Ground-state bootstrap of a Kerr oscillator with two-photon driving

A bosonic mode a has, with no cut-off on the number of quanta,
  H = a†²a² − 4a†a + 0.25(a†² + a²) + (a†²a + a†a²).
Bound its lowest eigenvalue E₀ on both sides.

Bounds, including derived ones, are rounded outwards (lower ones down, upper ones up). Widths and growth factors come from the printed numbers, and keep two significant digits.

Means are taken in a ground state, averaged over complex conjugation, so they are real. The equation of motion is
  [a, H] = 2a†a² + 2a†a + a² + 0.5a† − 4a
For y(m, n) = ⟨a†ᵐaⁿ⟩, stationarity is the recursion
  2(m − n) y(m + 1, n + 1) + (m − 2n) y(m + 1, n) + (2m − n) y(m, n + 1) − 0.5n y(m + 1, n − 1) + (m − n)(m + n − 5) y(m, n) + 0.5m y(m − 1, n + 1) − n(n − 1) y(m, n − 1) + m(m − 1) y(m − 1, n) − 0.25n(n − 1) y(m, n − 2) + 0.25m(m − 1) y(m − 2, n) = 0
Some of its first cases, as ⟨[O, H]⟩ = 0, are
  O = a: 2⟨a†a²⟩ + ⟨a²⟩ + 2⟨a†a⟩ − 3.5⟨a⟩ = 0
  O = a²: 4⟨a†a³⟩ + 2⟨a³⟩ + 4⟨a†a²⟩ − 6⟨a²⟩ + ⟨a†a⟩ + 2⟨a⟩ + 0.5 = 0
  O = a†a²: 2⟨a†²a³⟩ + 3⟨a†²a²⟩ − 0.5⟨a³⟩ − ⟨a†a²⟩ + 2⟨a†a⟩ + 0.5⟨a⟩ = 0
  O = a³: 6⟨a†a⁴⟩ + 3⟨a⁴⟩ + 6⟨a†a³⟩ − 6⟨a³⟩ + 1.5⟨a†a²⟩ + 6⟨a²⟩ + 1.5⟨a⟩ = 0
No operator lowers the ground energy, so ⟨O†[H, O]⟩ ≥ 0:
  O = a: −2⟨a†²a²⟩ − 3⟨a†a²⟩ − 0.5⟨a²⟩ + 4⟨a†a⟩ ≥ 0
  O = a†: 2⟨a†²a²⟩ + 3⟨a†a²⟩ + 0.5⟨a²⟩ + 4⟨a⟩ − 4 ≥ 0
  O = a†a: −⟨a†a²⟩ − ⟨a²⟩ ≥ 0
  O = a²: −4⟨a†³a³⟩ − 6⟨a†²a³⟩ − ⟨a†a³⟩ + 6⟨a†²a²⟩ − 2⟨a†a²⟩ − 0.5⟨a²⟩ ≥ 0
  O = a†²: 4⟨a†³a³⟩ + 6⟨a†²a³⟩ + ⟨a†a³⟩ + 18⟨a†²a²⟩ + 30⟨a†a²⟩ + 2.5⟨a²⟩ + 24⟨a⟩ − 12 ≥ 0

For a short certificate, H equals −16.77 + v†Gv, where the positive pivots of G's Gaussian elimination show that it is a sum of squares:
  v = (a², a†a, a, a†, 1), G = [0.087, 0, 0.347, 0, 0.402; 0, 0.913, −0.178, 0.831, −3.56; 0.347, −0.178, 1.443, −0.152, 2.37; 0, 0.831, −0.152, 0.764, −3.201; 0.402, −3.56, 2.37, −3.201, 16.006], pivots ≈ 0.087, 0.91, 0.024, 0.0035, 0.026
So E₀ ≥ −16.77.

By themselves, squares O†O with O above degree 2 add nothing, since their leading terms can't cancel. They count in the rows that impose both ⟨O†O⟩ ≥ 0 and ⟨O†[H, O]⟩ ≥ 0. The table has the least and greatest ⟨H⟩ that the constraints allow, for all O up to a degree, from exactly checked semidefinite duals. The width between them is relative to 1.82, the best upper bound's gain over the best coherent state, whose energy is about −14.877.

constraints | free moments | lower | upper | width | seconds
squares only | 8 | −16.7070 | none | — | 0.02
both, degree 2 | 7 | −16.7069 | −13.63 | 1.7 | 0.02
both, degree 3 | 10 | −16.700810 | −16.690 | 0.0059 | 0.05
both, degree 4 | 13 | −16.70078480 | −16.700753 | 1.7×10⁻⁵ | 0.08
both, degree 5 | 16 | −16.70078478 | −16.70078477 | 5.5×10⁻⁹ | 0.2

A trial state with 70 oscillator states gives E₀ ≤ −16.70078477. With constraints left out at degree 3, each bound's distance from the opposite end of the best interval, [−16.70078478, −16.70078477], grows by the factor in brackets:

restriction | lower | upper
O above degree 2 only annihilates | −16.7028 (×80) | −13.90 (×260)
O above degree 2 has at most one creation operator | −16.7024 (×64) | −16.03 (×62)
⟨O†[H, O]⟩ ≥ 0 only to degree 2, stationarity kept | −16.70131 (×21) | −16.18 (×48)
⟨O†O⟩ only to degree 2 | −16.7035 (×110) | −16.676 (×2.3)

With ⟨H⟩ at most the trial state's energy, the constraints bound other means, beside uncertified values.

mean of | certified at degree 3 | an optimum with squares only
a†a | [5.49857, 5.49867] | 5.50
a†²a² | [26.34082, 26.34149] | 26.32
a† + a | [−4.48918, −4.48908] | −4.49
a†² + a² | [8.77689, 8.77714] | 8.75

The best coherent state, rounded to a = −2.3, gives E₀ ≤ −14.864. On the Fock states |4⟩, |5⟩, |6⟩, |7⟩, |8⟩,
  H = [−4, 4√5, 0.25√30, 0, 0; 4√5, 0, 5√6, 0.25√42, 0; 0.25√30, 5√6, 6, 6√7, 0.5√14; 0, 0.25√42, 6√7, 14, 14√2; 0, 0, 0.5√14, 14√2, 24],
and the vector (−0.64, 1, −0.93, 0.6, −0.26) gives E₀ ≤ −16.07. The ratio ⟨a†²a²⟩/⟨a†a⟩² is in [0.8711, 0.8713], so the number distribution is narrower than Poisson's. The variance of a + a† is in [0.6212, 0.6227], below the vacuum's 1.